Bound states of a network with twelve attractive vertices and one lead

The wires are AB, AD, AL, BC, CM, DE, DF, EG, EH, GI, HJ, IK, JM, KL of length 1. A half-infinite lead starts at E. A continuous ψ has the energy ∫ψ′² + Σαψ(vertex)², with α = −3/2 at B, C, E, G and J; α = −1 at F and M; α = −1/2 at D, H, I, K and L; α = 0 at A. Count the levels λ = −κ² below the continuum, and bound them.

Bounds on λ and κ are rounded outwards (lower ones down, upper ones up), and for the supersolution κ coth κℓ is rounded down and κ/sinh κℓ up. Percentages and factors come from the printed bounds, and are rounded up.

For given vertex values, named after the vertices, the least energy is approached with ψ linear on the wires and nearly constant on the leads:

3A² + B²/2 + C²/2 + 5D²/2 + 3E²/2 + G²/2 + 3H²/2 + 3I²/2 + J²/2 + 3K²/2 + 3L²/2 + M² − 2AB − 2AD − 2AL − 2BC − 2CM − 2DE − 2DF − 2EG − 2EH − 2GI − 2HJ − 2IK − 2JM − 2KL
= (1/2)(B − 2A − 2C)² − (3/2)(C + 4A/3 + 2M/3)² + (1/2)(G − 2E − 2I)² + (3/2)(H − 2E/3 − 2J/3)² − (1/2)(I + 4E + 2K)² − (1/6)(J + 4E + 6M)² + (7/2)(K + 8E/7 − 2L/7)² + (17/14)(L − 14A/17 + 16E/17)² + (23/3)(M + 4A/23 + 12E/23)² + (1021/391)(A − 391D/1021 + 96E/1021)² + (3559/2042)(E − 1850D/3559)² + (11717/7118)(D − 7118F/11717)² − (7118/11717)F².

With four negative squares, there are exactly four negative levels.

Cutting every wire at its midpoint lowers all levels, and forcing ψ = 0 at a vertex's neighbours raises the lowest. Either way, each attractive vertex is left at the centre of a star, whose κ solves one equation.

vertex | cut star | pinned star
B, C, G, J | κ[2 tanh(κ/2)] = 3/2, κ ≤ 1.307 | unbound: Σ1/ℓ = 2 ≥ 3/2
D | κ[3 tanh(κ/2)] = 1/2, κ ≤ 0.586 | unbound: Σ1/ℓ = 3 ≥ 1/2
E | κ[1 + 3 tanh(κ/2)] = 3/2, κ ≤ 0.732 | unbound: Σ1/ℓ = 3 ≥ 3/2
F | κ[tanh(κ/2)] = 1, κ ≤ 1.544 | unbound: Σ1/ℓ = 1 ≥ 1
H, I, K, L | κ[2 tanh(κ/2)] = 1/2, κ ≤ 0.723 | unbound: Σ1/ℓ = 2 ≥ 1/2
M | κ[2 tanh(κ/2)] = 1, κ ≤ 1.044 | unbound: Σ1/ℓ = 2 ≥ 1

So λ₁ ≥ −2.39. No pinned star binds, though the network does.

For given vertex values, the least energy plus κ²∫ψ² is a quadratic form. Its matrix Q has the diagonal α + κ×(leads) + Σκ coth κℓ and the off-diagonals −κ/sinh κℓ. At κ = 1.13, (κ coth κℓ, κ/sinh κℓ) is (1.393, 0.816) for ℓ = 1. Rounded down and applied to (10, 39, 50, 7, 6, 15, 7, 14, 4, 33, 4, 5, 38), Q gives

A: 4.179×10 − 0.816×(39 + 7 + 5) = 0.174
B: 1.286×39 − 0.816×(10 + 50) = 1.194
C: 1.286×50 − 0.816×(39 + 38) = 1.468
D: 3.679×7 − 0.816×(10 + 6 + 15) = 0.457
E: 3.809×6 − 0.816×(7 + 7 + 14) = 0.006
F: 0.393×15 − 0.816×7 = 0.183
G: 1.286×7 − 0.816×(6 + 4) = 0.842
H: 2.286×14 − 0.816×(6 + 33) = 0.18
I: 2.286×4 − 0.816×(7 + 4) = 0.168
J: 1.286×33 − 0.816×(14 + 38) = 0.006
K: 2.286×4 − 0.816×(4 + 5) = 1.8
L: 2.286×5 − 0.816×(10 + 4) = 0.006
M: 1.786×38 − 0.816×(50 + 33) = 0.14

Such a positive vector with no negative row (a supersolution) makes Q positive semidefinite, so λ₁ ≥ −1.2769. In general Q has one negative pivot for each level below −κ². Take the pivots from A to M.

At κ = 1.118 they are 4.16, 1.11, 0.668, 3.45, 3.58, 0.181, 1.07, 2.04, 1.64, 0.940, 1.86, 1.67, 0.0030, and at 1.117 the negative one is M's −0.0056, so −1.2500 ≤ λ₁ ≤ −1.2476.
At κ = 0.94 they are 3.84, 0.861, 0.185, 2.89, 3.02, −0.0042, 2.13, 2.59, 1.63, 0.754, 1.59, 2.22, 0.031, and at 0.939 the negative ones are F's −0.0057 and M's −0.055, so −0.8836 ≤ λ₂ ≤ −0.8817.
At κ = 0.803 they are 3.62, 0.689, −0.264, 3.15, 2.66, −0.076, 0.708, 1.65, 0.727, 0.393, 0.719, 0.771, 0.149, and at 0.802 the negative ones are C's −0.27, F's −0.077 and M's −0.014, so −0.6449 ≤ λ₃ ≤ −0.6432.
At κ = 0.711 they are 3.49, 0.583, −0.626, 2.88, 2.41, −0.167, 0.550, 1.41, 0.134, −0.455, 4.97, 1.49, 0.021, and at 0.71 the negative ones are C's −0.63, F's −0.17, J's −0.51 and M's −0.0059, so −0.5056 ≤ λ₄ ≤ −0.5041.

Against those upper bounds, κ² of the deepest cut stars overstates the binding energies by at most 92%, 94%, a factor of 2.7 and a factor of 3.4, and the supersolution, with κ set just above the numerical ground state's, overstates the first by at most 2.4%.